30 strictly correlated electrons in a dome-shaped dot with a dome-shaped core

In the continuous plane, 30 electrons have a density ρ that is the sum of a part ∝ (1 − r²/4)^(3/2) for r < 2, holding 6, and a part ∝ (1 − r²/36)² for r < 6, holding 24. Pairs at distance d repel with w = 1/d. V is the least mean repulsion of any plan, a joint distribution of the 30 positions with density ρ.

Bounds on V and on integrals are rounded outwards (lower ones down, upper ones up), and percentages come from the printed numbers unless stated otherwise. The tangent's constant term is rounded down.

For a closed-form bound, project each position stereographically to a unit vector X in three dimensions, with r = 1.7 on the equator. Then 1/d = cc′/|X − X′| for c² = 3.4/(2.89 + r²). By its tangent in |X − X′|² near 1.45², 1/|X − X′| is at least 0.7064 + 0.328 X·X′. The pair sums are squares of Σc and ΣcX less self-terms, and a mean square is at least the squared mean. With ∫ρc ≥ 20.30, ∫ρc² ≤ 15.16 and |∫ρcX| ≥ 0.50, this gives V ≥ ½[0.7064(20.30² − 15.16) + 0.328(0.50² − 15.16)] ≥ 137.

Upper bounds. The mean number N(r) within r is 1, 2, … at r = 0.422, 0.604, 0.750, 0.879, 0.997, 1.11, 1.22, 1.33, 1.45, 1.56, 1.69, 1.83, 1.98, 2.13, 2.28, 2.43, 2.58, 2.73, 2.87, 3.02, 3.17, 3.32, 3.48, 3.65, 3.83, 4.02, 4.24, 4.50, 4.85. Cut ρ into 3000 thin annuli of equal weight, deal them into 100 equally likely configurations, optimize each one's angles and rotate it at random. Placing electrons at N(r) = t, 1 + t, 2 + t, … for 0 < t < 1 gives V ≤ 164.929, the zigzag t, 2 − t, 2 + t, 4 − t, 4 + t, … gives 164.885, and annealing the deal gives 164.689 (19 s).

Lower bounds. Suppose w ≥ g = u(r) + u(r′) + Σ_{l≤L} K_l(r, r′) cos lθ at all radii and mutual angles θ, where each kernel K_l is positive semidefinite. Summed over all pairs and self-pairs, its term is a sum of squared multipole moments, which average at least those of ρ (zero for l > 0). So V ≥ 29∫ρu + ½∬ρρK₀ − ½Σ∫ρK_l(r, r). A semidefinite program finds g in 22 radial splines, and interval arithmetic checks it everywhere, lowering it slightly where needed. Gaps to the best plan are relative to its repulsion:
L | unknowns | V ≥ | gap | time | g at r = r′ = 2.3
0 | 253 | 110.360 | 33% | 4 s | 0.217
1 | 506 | 141.686 | 14% | 4 s | 0.307 + 0.139 cos θ
2 | 759 | 153.931 | 6.5% | 6 s | 0.360 + 0.216 cos θ + 0.074 cos 2θ
3 | 1012 | 159.512 | 3.1% | 8 s | 0.397 + 0.274 cos θ + 0.120 cos 2θ + 0.045 cos 3θ
4 | 1265 | 162.206 | 1.5% | 10 s | 0.423 + 0.311 cos θ + 0.152 cos 2θ + 0.071 cos 3θ + 0.025 cos 4θ
6 | 1771 | 164.150 | 0.33% | 15 s | 0.454 + 0.364 cos θ + 0.195 cos 2θ + 0.106 cos 3θ + 0.055 cos 4θ + 0.024 cos 5θ + 0.008 cos 6θ
8 | 2277 | 164.519 | 0.10% | 28 s | 0.467 + 0.386 cos θ + 0.214 cos 2θ + 0.123 cos 3θ + 0.068 cos 4θ + 0.036 cos 5θ + 0.017 cos 6θ + 0.006 cos 7θ + 0.002 cos 8θ
12 | 3289 | 164.554 | 0.082% | 48 s | 0.470 + 0.390 cos θ + 0.218 cos 2θ + 0.126 cos 3θ + 0.071 cos 4θ + 0.038 cos 5θ + 0.018 cos 6θ + 0.008 cos 7θ + 0.003 cos 8θ + 0.001 cos 9θ
Terms of g under 0.0005 in size are left out.

So 164.554 ≤ V ≤ 164.689. What follows is uncertified. In the best plan, multipole fluctuations account for 3% of the unrounded gap (l = 1), 3% (l = 2), 4% (l = 3), 2% (l = 4), 2% (l = 5) and 2% (l = 6). The rest is any other l, w − g on the plan's pairs, and discretization.

The bound's derivative approximates the Kantorovich potential v = δV/δρ; a trap −v would balance the repulsion. The last three columns are averages over the best plan, for an electron at r and for the count within r:
r | N(r) | ρ | v − v(5.4) | r² × outward force | distance to nearest neighbour | count's variance
0.19 | 0.21 | 1.8 | 12.0 | 0.03 | 0.76 | 0.2
0.33 | 0.62 | 1.8 | 11.8 | 0.15 | 0.77 | 0.2
0.85 | 3.77 | 1.5 | 10.6 | 2.26 | 0.78 | 0.3
1.2 | 6.80 | 1.2 | 9.43 | 5.14 | 0.85 | 0.2
1.6 | 10.30 | 0.81 | 8.00 | 8.92 | 0.95 | 0.7
2 | 13.14 | 0.50 | 6.68 | 12.36 | 1.1 | 1.0
2.5 | 16.46 | 0.43 | 5.26 | 16.29 | 1.3 | 0.4
3 | 19.88 | 0.36 | 4.04 | 20.87 | 1.5 | 0.6
3.5 | 23.11 | 0.28 | 2.94 | 25.47 | 1.7 | 2.0
4.1 | 26.36 | 0.18 | 1.80 | 29.05 | 1.9 | 1.0
5 | 29.32 | 0.059 | 0.467 | 31.06 | 2.3 | 0.8
5.4 | 29.84 | 0.023 | 0 | 31.34 | 2.5 | 0.1

How closely the rounded series for g follow w at r = r′ = 2.3 (rounded and not yet lowered, they can slightly exceed it):
θ | w | L = 1 | L = 2 | L = 4 | L = 12
15° | 1.665 | 0.441 | 0.633 | 0.918 | 1.166
30° | 0.840 | 0.427 | 0.584 | 0.756 | 0.822
45° | 0.568 | 0.405 | 0.513 | 0.568 | 0.568
60° | 0.435 | 0.377 | 0.431 | 0.419 | 0.433
75° | 0.357 | 0.343 | 0.352 | 0.334 | 0.357
90° | 0.307 | 0.307 | 0.286 | 0.296 | 0.308
105° | 0.274 | 0.271 | 0.240 | 0.274 | 0.274
120° | 0.251 | 0.238 | 0.215 | 0.250 | 0.251
150° | 0.225 | 0.187 | 0.210 | 0.217 | 0.226
180° | 0.217 | 0.168 | 0.218 | 0.218 | 0.217

Each program's dual is a relaxed pair distribution. In any plan 30 + 2⟨Σ_{i<j} cos lθ⟩ is a mean square, but these distributions need to keep it nonnegative only for l ≤ L:
l | L = 1 | L = 2 | L = 4 | L = 12 | plan
1 | 0.3 | 0.1 | 0.1 | 0.1 | 0.2
2 | −829 | 1.7 | 0.9 | 0.3 | 0.4
3 | 115 | −808 | 0.9 | 2.9 | 3
4 | 865 | 136 | 8 | 3.0 | 3.0
5 | −108 | 83 | −674 | 1.8 | 1.9
6 | −769 | 807 | 179 | 18 | 17